Moment hierarchy for the spin-1/2 Heisenberg model on the doubled simple cubic lattice, J = (1, 1)

Spins 1/2 sit on the infinite doubled simple cubic lattice (two copies, or layers, joined site by site). Its 3D cell has two sites (A1, A2), and A1(1,0,0) is A1 shifted by (1,0,0) cells. Each cell's seven bonds form two symmetry classes:
class 1, J₁ = 1: A1–A1(1,0,0), A1–A1(0,1,0), A1–A1(0,0,1), A2–A2(1,0,0), A2–A2(0,1,0), A2–A2(0,0,1) (in a layer, making separate nets)
class 2, J₂ = 1: A1–A2 (rungs, making dimers)
H = Σ J Sᵢ·Sⱼ counts each bond once, with ħ = 1. Bound the ground-state energy per site, e.

Bounds and proved ranges are rounded outwards (lower ends down, upper ends up), and a tiny safety margin can shift even round values. Gaps and percentages come from the printed numbers.

Let c₁, c₂ be the means of ⟨S·S⟩ over each class. Then e = 3c₁ + 0.5 c₂. Squares give a first bound. Their four-spin terms cancel by S×S = iS, and an unbonded pair is given its extreme S·S.
Let S be A1's spin, and L₁ the sum over A1(1,0,0), A1(−1,0,0), A1(0,1,0), A1(0,−1,0), A1(0,0,1), A1(0,0,−1) and L₂ the spin of A2. For U = −4.5 S − 0.5 L₁ − 0.5 L₂ + iS×(L₁ + L₂) and V = 2.2 + S·(L₁ + L₂),
  0 ≤ U†·U + V² = 20.0275 + 15.9 S·L₁ + 15.9 S·L₂ + L₁² + 2L₁·L₂ + L₂².
On average S·L₁ = 6c₁, S·L₂ = c₂, L₁² ≤ 12, L₁·L₂ ≤ 1.5 and L₂² = 0.75, so 95.4 c₁ + 15.9 c₂ ≥ −35.7775.
Multiplying by 0.03145 gives e ≥ −1.12521 + R, with the remainder R = −0.00033 c₁ − 0.00006 c₂ (rounded away from zero). Since c₁ ≤ 1/4 and c₂ ≤ 1/4, R ≥ −0.0001. So e ≥ −1.1254.

Any state bounds e from above. These repeat a unit along the given cell vectors, perhaps with commuting or disjoint gates on top, so that interval arithmetic can evaluate them on the infinite lattice.
optimized unit | repeated by | e ≤
four unentangled spins | (1,1,0) (1,0,1) (0,1,1) | −0.875 + 10⁻⁶
four spins with 14 commuting gates exp(−iθSᶻSᶻ), one a bond, in local axes | (1,1,0) (1,0,1) (0,1,1) | −1.0085
one 16-site cluster | (2,0,0) (0,2,0) (0,0,2) | −0.9587
one 16-site cluster joined by four 4-site gates | (2,0,0) (0,2,0) (0,0,2) | −0.9994

The matrix ⟨P†Q⟩ over any list of operators is positive semidefinite in every state. A ground state averaged over symmetries keeps its energy, so entries can be equated under translations and 96 point operations, and many vanish or coincide by spin symmetries and time reversal. Optimizing over the remaining entries, or moments, is a semidefinite program, whose dual certificate is verified in interval arithmetic. The list is centred on A1, with 1 included, and reach is the sum of an operator's sites' distances from the centre, in bonds. For example, with A1, A1(1,0,0), A2 as sites 0 to 2, the matrix's real part, summed over components, includes
P \ Q | S₀ | S₁ | S₂ | iS₀×S₁ | iS₀×S₂
S₀ | 3/4 | c₁ | c₂ | −c₁ | −c₂
S₁ | c₁ | 3/4 | ⟨S₁·S₂⟩ | c₁ | 0
S₂ | c₂ | ⟨S₁·S₂⟩ | 3/4 | 0 | c₂
iS₀×S₁ | −c₁ | c₁ | 0 | 3/8 − (1/2)c₁ | (1/2)⟨S₁·S₂⟩
iS₀×S₂ | −c₂ | 0 | c₂ | (1/2)⟨S₁·S₂⟩ | 3/8 − (1/2)c₂

rung | operators added (how many) | moments | e ≥ | relative gap to −1.0085 | uncertified c₁, c₂ | seconds
1 | Sᵢ to reach 1 (8) | 5 | −2.6251 | 160% | −0.75, −0.75 | <0.1
2 | Sᵢ to reach 3 (88) | 38 | −2.6251 | 160% | −0.75, −0.75 | <0.1
3 | Sᵢ·Sⱼ on bonds to reach 5 (175) | 151 | −1.6457 | 63% | −0.47, −0.47 | 0.5
4 | Sᵢ×Sⱼ on bonds to reach 3 (49) | 211 | −1.0823 | 7.3% | −0.31, −0.31 | 0.8
5 | rank-2 SᵢSⱼ on bonds to reach 5 (175) | 373 | −1.0823 | 7.3% | −0.31, −0.31 | 2
6 | products of spins two steps apart to reach 2 (135) | 831 | −1.0523 | 4.3% | −0.30, −0.30 | 4
7 | three-spin products to reach 2 (84) | 883 | −1.0518 | 4.3% | −0.30, −0.30 | 4
8 | Sᵢ to reach 4 (192); Sᵢ×Sⱼ on bonds to reach 5 (175) | 1134 | −1.0451 | 3.6% | −0.30, −0.30 | 11
Rank 2 is the symmetric traceless part of the tensor product, and pairs two steps apart get all three products. Three-spin products live on connected triples, as Sᵢ(Sⱼ·Sₖ) and Sᵢ·(Sⱼ×Sₖ). The levels of a three-arm star require 2c₁ + c₂ ≥ −1.25, but rungs 1, 2 and 3 have −2.25, −2.25 and −1.41. Rung 4 has −0.93. Here and below, a list inherits the bound of any list that it contains, where that is higher than its own solve gave.

Starting from rung 7's −1.0518, each group of operators is either dropped or extended by one shell, and the extensions' gains were used to choose rung 8:
operators | e ≥ if dropped | next reach (how many) | moments | e ≥ if extended
Sᵢ | −1.0775 | 4 (192) | 1134 | −1.0483
Sᵢ·Sⱼ on bonds | −1.0524 | not run | – | –
Sᵢ×Sⱼ on bonds | −1.0648 | 5 (175) | 883 | −1.0481
rank-2 SᵢSⱼ on bonds | −1.0518 | not run | – | –
products of spins two steps apart | −1.0741 | not run | – | –
three-spin products | −1.0523 | 3 (252) | 1024 | −1.0513
Dropping Sᵢ costs most, 0.0257 or 59% of that rung's gap. Of the extensions that were run, that of Sᵢ×Sⱼ on bonds gains most, 0.0037 or 8.5% of that rung's gap. Adding Sᵢ·Sⱼ on bonds gained 0.9794 at first, but only 0.0006 of that is lost by dropping them now.

Rung 8 raises the −1.1254 worked out above to −1.0451, with a separate certificate that isn't printed. So −1.0451 ≤ e ≤ −1.0085, which is 0.1335 to 0.1701 below the unentangled state's −0.875. Quantum Monte Carlo on 1024 sites at temperature 1/40 gives an uncertified −1.0238 ± 0.0001, 58% of the way from the lower bound to the upper. Minimizing and maximizing a mean under rung 7 and e ≤ −1.0085 bounds it too.
symmetry-averaged mean | rung 8, uncertified | best trial state | proved range
c₁ | −0.298 | −0.288 | −0.311 to −0.263
c₂ | −0.300 | −0.288 | −0.434 to −0.153
S·S on A1–A1(1,1,0) (2 steps) | 0.221 | not run | 0.164 to 0.247
S·S on A1–A2(1,0,0) (2 steps) | 0.221 | not run | 0.121 to 0.247
S·S on A1–A1(1,1,1) (3 steps) | −0.220 | not run | −0.283 to −0.116
S·S on A1–A2(1,1,0) (3 steps) | −0.220 | not run | −0.267 to −0.102
S·S on A1–A2(1,1,1) (4 steps) | 0.217 | not run | not run

At other values of J₂, rung 7 and a state with commuting gates, its repeating unit and angles chosen afresh for each row, give these bounds, beside the rung's uncertified means:
J₂ | e ≥ | e ≤ | relative gap | c₁ | c₂ | S·S on A1–A1(1,1,0)
0.25 | −0.9540 | −0.9119 | 4.6% | −0.31 | −0.21 | 0.22
0.5 | −0.9830 | −0.9415 | 4.4% | −0.31 | −0.25 | 0.22
0.75 | −1.0157 | −0.9737 | 4.3% | −0.30 | −0.28 | 0.22
1.25 | −1.0911 | −1.0458 | 4.3% | −0.30 | −0.33 | 0.22
1.5 | −1.1337 | −1.0857 | 4.4% | −0.29 | −0.35 | 0.22
2 | −1.2280 | −1.1733 | 4.7% | −0.28 | −0.40 | 0.21